Second-order bounds on the occupation of 5π in AlI

AlI has a bond of 2.58 Å, with z pointing from Al to I. Ĥ is the Coulomb Hamiltonian of 10 electrons (28 more are frozen) in 8 orbitals: 7σ² 8σ² 4π⁴ 9σ² of Hartree–Fock (RHF) in def2-TZVP (whose core potential replaces a further 28 electrons, not counted in the labels), and the span of their 3 most occupied MP2 natural virtuals. Its rounded integrals define a finite-basis problem, not the continuum one. Energies are in Eh, with totals counted from E(RHF) = −538.638 Eh. The Fock levels are 7σ −0.872, 8σ −0.478, 4π −0.369, 9σ −0.319, 5π 0.181 and 10σ 0.283. Percentages are uncertified weights of vectors in excitations i → a of the RHF determinant (only the largest are listed).

ψ is the lowest of 328 ¹A₁ states (in C₂v), and A is the occupation of 5π, the number of electrons in that shell. Operators are projected on these states. Enclose ⟨A⟩ in ψ with a width quadratic in the error of the trial states φ: the normalized Møller–Plesset wavefunctions through a given order. A sharp floor under the second level may be used. Bounds are rounded outwards. Widths are taken from the printed bounds; other table entries, intermediate steps and diagnostics use unrounded values.

As exceptions, shares of the width and ratios quoted in the text come from the printed numbers. The bound s on the sine of φ's angle to ψ is rounded up.

The one-electron matrix of A has the rounded eigenvalues 0 (×6), 1 (×2). Filling the unrounded ones from either end with 5 pairs gives A₋ = 0 ≤ A ≤ A₊ = 4. The second ¹A₁ level (96% 4π → 5π), rounded down, is β = 0.268. A verified Cholesky factorization of Ĥ − β plus a rank-one term proves that only ψ lies below it (this step needs the whole matrix, and is not timed below). Let E and a be the means in φ, r = (Ĥ − E)φ, σ = ‖r‖ and f = (A − a)φ. By Temple and Eckart, the sine of φ's angle to ψ is at most s = σ/√(σ² + (β − E)²).

For x ⊥ φ, subtracting [Ĥ, |x⟩⟨φ| − |φ⟩⟨x|] from A leaves ⟨A⟩ unchanged since ψ is an eigenstate (the hypervirial theorem). In φ, the mean becomes a′ = a − 2⟨r, x⟩ and the spread ρ = ‖f − Kx‖, where K is Ĥ − E projected off φ. Splitting ψ along and across φ then puts ⟨A⟩ between a′ ∓ 2sρ + s²(A∓ − a′ ∓ 2σ‖x‖), and solving Kx ≈ f removes the term linear in s.

Order 3 has E = −0.0363 and σ = 0.007479, so s = 0.007479/√(0.007479² + 0.3043²) ≈ 0.0246. It has a = 0.04338, ‖f‖ = 0.2687 and ⟨r, f⟩ = −0.000370. On f, K has mean 0.93863 and root mean square 0.96693, so the best multiple is x = (0.93863/0.96693²) f = 1.00 f, with ρ = 0.2687×√(1 − (0.93863/0.96693)²) ≈ 0.0645. With x minimizing ρ among m vectors f, Kf, …:
m | ms | ρ | ‖x‖ | a′ | 2sρ | lower | upper
0 | – | 0.269 | 0 | 0.04338 | 0.0132 | 0.030 | 0.059
1 | 1 | 0.0645 | 0.270 | 0.04412 | 0.00317 | 0.0409 | 0.0497
2 | 5 | 0.0302 | 0.296 | 0.04443 | 0.00149 | 0.0429 | 0.0484
4 | 10 | 0.0124 | 0.311 | 0.04449 | 0.000609 | 0.0438 | 0.0475
8 | 14 | 0.00131 | 0.319 | 0.04456 | 6.45×10⁻⁵ | 0.0444 | 0.0471
16 | 20 | 6.97×10⁻⁶ | 0.319 | 0.04457 | 3.42×10⁻⁷ | 0.0445 | 0.0470

At m = 8 the bounds are 0.04456 − 6.45×10⁻⁵ − 0.000604×(0.045 + 0.0048) and 0.04456 + 6.45×10⁻⁵ + 0.000604×(3.955 + 0.0048). The two terms in ρ are then 4.8% of the width, against 91% at m = 0. The last x is 41% 4π² → 5π², 16% 8σ² → 5π² and 13% 9σ² → 5π², and its largest contributions to a′ − a are 0.00028 (8σ² → 5π²), 0.00022 (4π → 5π) and −0.00017 (4π² → 5π²).

Diagonalization gives 0.0446309, from which these errors are counted. Each row uses the first m within 15% of its best width, and the last column divides its width by 0.0446, the distance from RHF's 0 to the uncertified true 0.0446 (A₋ or A₊ marks a bound no better than that):
φ | dimension | σ | s | error of a | of the last a′ | width at m = 0 | m used | lower | upper | relative width
RHF | 1 | 0.197 | 0.593 | −0.045 | −0.045 | 1.5 | 0 | A₋ | 1.5 | 34
order 1 | 44 | 0.0611 | 0.199 | −0.015 | −0.0039 | 0.28 | 4 | 0.03 | 0.21 | 4.0
order 2 | 251 | 0.0203 | 0.0667 | −0.0053 | −0.00042 | 0.086 | 8 | 0.043 | 0.063 | 0.45
order 3 | 328 | 0.00748 | 0.0246 | −0.0013 | −6.4×10⁻⁵ | 0.029 | 8 | 0.0444 | 0.0471 | 0.061
order 4 | 328 | 0.00279 | 0.00918 | −0.00054 | −1.0×10⁻⁵ | 0.011 | 8 | 0.04459 | 0.04498 | 0.0087
order 6 | 328 | 0.000448 | 0.00148 | −7.7×10⁻⁵ | −3.4×10⁻⁷ | 0.0017 | 16 | 0.0446304 | 0.0446392 | 0.00020

For RHF the commutator gains less than 15%. From order 1 to order 6, s falls 130-fold, the plain width 160-fold and the corrected one 20000-fold. The largest changes of occupation from RHF are 8σ −0.023, 4π −0.032, 9σ −0.015, 5π +0.045 and 10σ +0.027 (uncertified).

Changing Al–I from 2.58 Å, with new orbitals, order 6 gives:
Al–I | RHF | range | s | m | ρ | a′ | lower | upper
2.20 Å | 0 | [0, 4] | 0.0014 | 16 | 2.7×10⁻⁶ | 0.0486935 | 0.0486934 | 0.0487008
3.00 Å | 0 | [0, 4] | 0.0016 | 16 | 7.2×10⁻⁶ | 0.039204 | 0.039203 | 0.039214
3.50 Å | 0 | [0, 4] | 0.0016 | 16 | 5.6×10⁻⁶ | 0.034464 | 0.034463 | 0.034474
4.10 Å | 0 | [0, 4] | 0.0027 | 16 | 2.4×10⁻⁶ | 0.032300 | 0.032299 | 0.032327

So ⟨A⟩ falls at each step from 2.20 Å to 4.10 Å.